A ring of 23 squares around 2/5 of a flux quantum

A B · · · ·
C D E F G H
I ○ ○ ○ ○ J
K ○ L M N O
P Q R S · ·
T U V W · ·

A flux f = 2/5 threads the hole ○, and the lettered unit squares are field-free, with Neumann walls. Bound the lowest eigenvalue λ₁ of the continuum magnetic Laplacian.

Bounds, including those on the difference between two levels, are rounded outwards (lower ones down, upper ones up). Gaps and that difference come from the printed bounds.

For an upper bound, let ψ have constant modulus, and let its phase change only across the strips from the hole to the outside: E, F, G, I, J, K and N of length 1; BD and QU of length 2; LRV and MSW of length 3; LMNO of length 4. They cross at right angles in L, M and N, and add like resistors, to Σ1/length = 107/12, so λ₁ ≤ (4π/5)²/(23×107/12) ≤ 0.0308.

From below, split ψ into its means on the squares and a remainder, which costs at least π². That gives 1/λ₁ ≤ 1/a + 1/π², where a is the lowest level of the squares' graph Laplacian, with the phase 4π/5 on PQ and TU. Less 0.0184, that matrix has these Gaussian pivots:

square | neighbours | diagonal | pivot
A | B C | 1.9816 | 1.982
B | A D | 1.9816 | 1.477
C | A D I | 2.9816 | 2.305
D | B C E | 2.9816 | 1.523
E | D F | 1.9816 | 1.325
F | E G | 1.9816 | 1.227
G | F H | 1.9816 | 1.167
H | G J | 1.9816 | 1.124
I | C K | 1.9816 | 1.064
J | H O | 1.9816 | 1.062
K | I P | 1.9816 | 1.015
L | M R | 1.9816 | 1.982
M | L N S | 2.9816 | 2.477
N | M O | 1.9816 | 1.578
O | J N | 1.9816 | 0.381
P | K Q T | 2.9816 | 1.932
Q | P R U | 2.9816 | 2.464
R | L Q S V | 3.9816 | 2.915
S | M R W | 2.9816 | 1.691
T | P U | 1.9816 | 1.342
U | Q T V | 2.9816 | 1.363
V | R U W | 2.9816 | 1.372
W | S V | 1.9816 | 0.00016

All 23 are positive, so a > 0.0184 and λ₁ ≥ 0.0183. On Crouzeix–Raviart triangles of diameter h:

h | edges | Liu's bound | linear Ritz | gap/Ritz | time
1 | 156 | 0.0198 | 0.0236 | 16% | 10 ms
1/2 | 588 | 0.0208 | 0.0223 | 6.7% | 30 ms
1/4 | 2280 | 0.02121 | 0.02181 | 2.8% | 50 ms
1/8 | 8976 | 0.02138 | 0.02162 | 1.1% | 0.2 s

Given Liu's bound on a higher level, Lehmann–Goerisch with quartic elements encloses two.

f | graph bound | given | λ₁ | λ₂ | strips' bound
1/16 | 0.000481 | λ₃ ≥ 0.187 | 0.0005639 to 0.0005640 | 0.1126 to 0.1127 | 3π²/39376 ≤ 0.000752
1/8 | 0.00191 | λ₃ ≥ 0.197 | 0.002249 to 0.002250 | 0.1040 to 0.1041 | 3π²/9844 ≤ 0.00301
1/4 | 0.00758 | λ₃ ≥ 0.224 | 0.008877 to 0.008878 | 0.08176 to 0.08177 | 3π²/2461 ≤ 0.0121
3/8 | 0.0163 | λ₃ ≥ 0.248 | 0.01920 to 0.01922 | 0.06031 to 0.06032 | 27π²/9844 ≤ 0.0271
2/5 | 0.0183 | λ₃ ≥ 0.252 | 0.02149 to 0.02150 | 0.05663 to 0.05664 | 192π²/61525 ≤ 0.0308
7/16 | 0.0210 | λ₃ ≥ 0.256 | 0.02473 to 0.02474 | 0.05188 to 0.05190 | 147π²/39376 ≤ 0.0369
1/2 | 0.0235 | λ₃ ≥ 0.259 | 0.02761 to 0.02762 | 0.04802 to 0.04803 | 12π²/2461 ≤ 0.0482

At f = 1/2 they avoid crossing by 0.0204 to 0.0205, and the lower quartic state has these probabilities, in percent and uncertified:

2.4 2.1   ·   ·   ·   ·
2.7 1.9 0.7 0.1 0.2 0.7
3.9   ○   ○   ○   ○ 1.7
5.5   ○ 6.9 6.1 4.4 3.0
6.8 7.2 7.2 6.9   ·   ·
7.3 7.4 7.5 7.4   ·   ·